The three lowest ¹D° levels of O⁶⁺, with the repulsion screened at κ = 0.3

Two electrons move in continuous space around a fixed nucleus of charge 8. In atomic units,
H = p₁²/2 + p₂²/2 − 8/r₁ − 8/r₂ + exp(−0.3r₁₂)/r₁₂.
The ¹D° sector has L = 2, odd parity and symmetry in the positions of 1 and 2. It has no s orbitals, so its continuum starts at E∞ = −8, the 2p energy of O⁷⁺. Enclose its lowest levels E₁ ≤ E₂ ≤ E₃, relative to the binding energies Bₖ = E∞ − Eₖ, taking the bound on E₄ from a homotopy.

Bounds and the final ranges are rounded outwards (lower ends down, upper ends up), but Ritz values along the path to the nearest. Gaps, shortfalls and margins come from the printed numbers, unless stated otherwise.

The start. Dropping exp(−0.3r₁₂)/r₁₂ leaves the hydrogenic H(0), whose lowest ¹D° levels are at least −11.556 (2p3d), −10.000 (2p4d), −9.280 (2p5d), −8.889 (2p6d), −8.654 (2p7d), −8.500 (2p8d), −8.396 (2p9d), −8.320 (2p10d), −8.265 (2p11d) and −8.223 (2p12d).

The homotopy. H(t) = H(0) + t × exp(−0.3r₁₂)/r₁₂ increases with t, so a lower bound on a level holds for all later t. Each step picks a t at which level j is still under the known bound ρ on level j + 1, and bounds level j by Temple's inequality, Eⱼ ≥ ⟨H⟩ − σ²/(ρ − ⟨H⟩), for a function of 170 terms with variance σ². It starts from H(0)'s level 5, and rounds each bound down:
t | known | ⟨H(t)⟩ | σ² | new
1 | E₅ ≥ −8.654 | −8.8247 | 1.78e-6 | E₄ ≥ −8.825
So the index falls from 5 to 4, and that level's Ritz value at t = 1 is −8.825.

The lowest Ritz values along the path, in the homotopy's space of 170 terms:
t | E₁ | E₂ | E₃ | E₄
0 | −11.556 | −10.000 | −9.280 | −8.889
0.25 | −11.431 | −9.941 | −9.250 | −8.872
0.5 | −11.309 | −9.884 | −9.221 | −8.856
0.75 | −11.189 | −9.828 | −9.192 | −8.840
1 | −11.073 | −9.774 | −9.165 | −8.825

Temple and Lehmann. Take the bound on E₄ as ρ = −8.825. No level lies between E₃ and ρ, so (H − E₃)(H + 8.825) ≥ 0. Any ψ with ⟨H⟩ < −8.825 and variance σ² then gives E₃ ≥ ⟨H⟩ − σ²/(−8.825 − ⟨H⟩). Temple's bound uses the third Rayleigh–Ritz function, and Lehmann's the function that maximizes the right-hand side, among
ψ = [Aw₂P(Ω) + Aw₁P(Ω − 2)] exp(−4r₁ − 1.8r₂) + Aw₂P(Ω − 2) exp(−6r₁ − 6r₂) + (1 ↔ 2),
where wⱼ = xⱼ + iyⱼ, A = w₁z₂ − z₁w₂, and each P(n) is any polynomial of degree n in r₁, r₂, r₁₂ (absent for n < 0). The table gives the Ritz upper bound, that function's variance, the two lower bounds, and the gap from Lehmann to Ritz.
Ω | terms | Ritz | σ² | Temple | Lehmann | gap/B₃ | seconds
1 | 4 | −5.1 | 12.8 | – | – | – | 0.04
2 | 12 | −9.02 | 0.463 | −11.4 | −9.78 | 0.65 | 0.1
3 | 28 | −9.155 | 0.0541 | −9.32 | −9.179 | 0.021 | 0.3
4 | 55 | −9.16432 | 0.00327 | −9.1740 | −9.16500 | 5.8e-4 | 0.5
5 | 96 | −9.164651 | 1.30e-4 | −9.16504 | −9.164689 | 3.3e-5 | 1
6 | 154 | −9.16465938 | 3.20e-6 | −9.1646689 | −9.1646617 | 2.0e-6 | 2
Up to Ω = 1 the Ritz value exceeds −8.825, so no lower bound is given. Interval arithmetic certifies −9.1646617 ≤ E₃ ≤ −9.16465938, and the upper bound gives the scale B₃ ≈ 1.165.

A certificate of 10 terms:
ψ = (1 − 0.442r₂ + 0.121r₁₂ − 0.367r₂² − 0.107r₂r₁₂ + 0.13r₂³ + 0.0204r₂²r₁₂) Aw₂ exp(−4r₁ − 1.8r₂) + (−0.0153) Aw₁ exp(−4r₁ − 1.8r₂) + (0.823r₂ + 1.43r₁) Aw₂ exp(−6r₁ − 6r₂) + (1 ↔ 2)
has ⟨H⟩ ≈ −9.1467 and σ² ≈ 0.0117. Subtracting 0.0117/0.3217 gives E₃ ≥ −9.184, which is 0.017 B₃ short of the upper bound. Refitting without each term in turn, with unrounded coefficients, multiplies the shortfall by 6.1, 1.6, 2.2, 3.1, 2.0, 14, 1.7, 1.2, 1.2, 1.5.

Uncertified moments of three trial functions for E₃, where a cusp is the mean logarithmic slope of ψ/A at contact:
function | Ritz, Ω = 2 | Lehmann, Ω = 2 (mostly level 2) | Ritz, Ω = 6
⟨r₁⟩ = ⟨r₂⟩ | 1.962 | 1.739 | 2.642
⟨r₁₂⟩ | 3.400 | 2.948 | 4.718
⟨1/r₁₂⟩ | 0.4255 | 0.4145 | 0.2740
cusp in r₁ (Kato's value: −4) | −3.917 | −3.999 | −4.000

Level 2. The lower bound on E₃, rounded down, now serves as ρ = −9.165, with
ψ = [Aw₂P(Ω) + Aw₁P(Ω − 2)] exp(−4r₁ − 2.3r₂) + Aw₂P(Ω − 2) exp(−6r₁ − 6r₂) + (1 ↔ 2).
Ω | terms | Ritz | σ² | Temple | Lehmann | gap/B₂ | seconds
1 | 4 | −9.56 | 0.477 | −10.8 | −10.8 | 0.70 | 0.04
2 | 12 | −9.759 | 0.0843 | −9.91 | −9.794 | 0.020 | 0.1
3 | 28 | −9.77373 | 0.00576 | −9.7832 | −9.77471 | 5.5e-4 | 0.3
4 | 55 | −9.774279 | 2.63e-4 | −9.77472 | −9.774336 | 3.2e-5 | 0.5
5 | 96 | −9.77429477 | 6.88e-6 | −9.774307 | −9.7742989 | 2.3e-6 | 1
At Ω = 2, by the unrounded values, Lehmann gives up about 0.011 in ⟨H⟩ to cut σ² from 0.0843 to 0.0262. So −9.7742989 ≤ E₂ ≤ −9.77429477, and the upper bound gives the scale B₂ ≈ 1.774.

A certificate of 9 terms:
ψ = (1 − 0.362r₂ + 0.086r₁₂ − 0.0423r₁r₂ − 0.0461r₂r₁₂ + 0.0435r₁r₁₂ − 0.105r₂³ + 0.0243r₁r₂² − 0.0244r₁r₂r₁₂) Aw₂ exp(−4r₁ − 2.3r₂) + (1 ↔ 2)
has ⟨H⟩ ≈ −9.76998 and σ² ≈ 0.00407. Subtracting 0.00407/0.60498 gives E₂ ≥ −9.7768, which is 0.0014 B₂ short of the upper bound. Refitted without each term in turn, the shortfall grows by factors of 110, 18, 2.7, 1.2, 2.3, 1.2, 90, 1.2, 1.2.

What mattered for E₂. With the space at Ω = 4 restricted in one way at a time, the unrounded bounds lie this far from the unrounded Ritz value at Ω = 5, in units of B₂:
restriction | terms | Ritz above | Lehmann below
full space | 55 | 8.5e-6 | 2.3e-5
without exp(−6r₁ − 6r₂) | 45 | 2.3e-5 | 3.7e-5
no r₁₂ in P | 27 | 2.8e-4 | 0.0053
even powers of r₁₂ in P | 36 | 4.0e-5 | 0.0015
P linear in r₁₂ | 43 | 1.1e-5 | 1.3e-4
P quadratic in r₁₂ | 51 | 8.5e-6 | 2.9e-5
only the factor Aw₂ | 45 | 1.2e-5 | 3.6e-5

Level 1. The lower bound on E₂, rounded down, now serves as ρ = −9.78, with
ψ = [Aw₂P(Ω) + Aw₁P(Ω − 2)] exp(−4r₁ − 3r₂) + Aw₂P(Ω − 2) exp(−6r₁ − 6r₂) + (1 ↔ 2).
Ω | terms | Ritz | σ² | Temple | Lehmann | gap/B₁ | seconds
0 | 1 | −10.93 | 0.453 | −11.33 | −11.33 | 0.13 | 0.03
1 | 4 | −11.0638 | 0.0506 | −11.104 | −11.082 | 0.0059 | 0.06
2 | 12 | −11.07240 | 0.00292 | −11.0747 | −11.07300 | 2.0e-4 | 0.2
3 | 28 | −11.072616 | 1.44e-4 | −11.07273 | −11.072664 | 1.6e-5 | 0.4
4 | 55 | −11.0726215 | 1.151e-5 | −11.0726305 | −11.0726287 | 2.3e-6 | 0.7
So −11.0726287 ≤ E₁ ≤ −11.0726215, and the upper bound gives the scale B₁ ≈ 3.073.

A certificate of 8 terms:
ψ = (1 + 0.5r₂ + 0.16r₁₂ − 0.077r₁r₂ + 0.087r₁r₁₂ − 0.026r₁₂² + 0.11r₂³) Aw₂ exp(−4r₁ − 3r₂) + (0.016r₁₂) Aw₁ exp(−4r₁ − 3r₂) + (1 ↔ 2)
has ⟨H⟩ ≈ −11.07204 and σ² ≈ 0.00207. Subtracting 0.00207/1.29204 gives E₁ ≥ −11.0737, which is 3.5e-4 B₁ short of the upper bound. Refitted without each term in turn, the shortfall grows by factors of 150, 30, 5.2, 1.7, 1.8, 1.7, 7.7, 1.1.

Where the slack in E₁ is. By quadrature, each range of the larger distance holds these shares of the Ritz function's probability and variance:
max(r₁, r₂) | probability at Ω = 3 | σ² at Ω = 2 | σ² at Ω = 3
below 0.2 | < 0.1% | 2.5% | 2.9%
0.2 to 0.6 | 1.7% | 39.0% | 30.2%
0.6 to 2 | 84.2% | 44.6% | 55.0%
2 to 4 | 14.1% | 13.3% | 10.6%
above 4 | < 0.1% | 0.6% | 1.3%

What the starting level buys:
start at t = 0 | steps in t | E₄ ≥ | margin over E₃'s upper bound, in B₃
E₄ ≥ −8.889 | none | −8.889 | 0.24
E₅ ≥ −8.654 | 1 | −8.825 | 0.29
E₆ ≥ −8.5 | 1, 1 | −8.825 | 0.29
E₇ ≥ −8.396 | 1, 1, 1 | −8.825 | 0.29
E₈ ≥ −8.32 | 1, 1, 1, 1 | −8.825 | 0.29
E₉ ≥ −8.265 | 1, 1, 1, 1, 1 | −8.825 | 0.29
E₁₀ ≥ −8.223 | 1, 1, 1, 1, 1, 1 | −8.825 | 0.29

What follows. One unit of energy is about 27.211 eV, and the approximate values come from the lower ends. The last 2 columns show how far each lower bound falls short of the best upper one, divided by that level's scale.
k | Bₖ | ≈ Bₖ in eV | H(0) | Lehmann
1 | 3.0726215 to 3.0726287 | 83.6 | 0.16 | 2.3e-6
2 | 1.77429477 to 1.77429890 | 48.3 | 0.13 | 2.3e-6
3 | 1.16465938 to 1.16466170 | 31.7 | 0.099 | 2.0e-6
The fourth ¹D° level is bound by at most 0.83.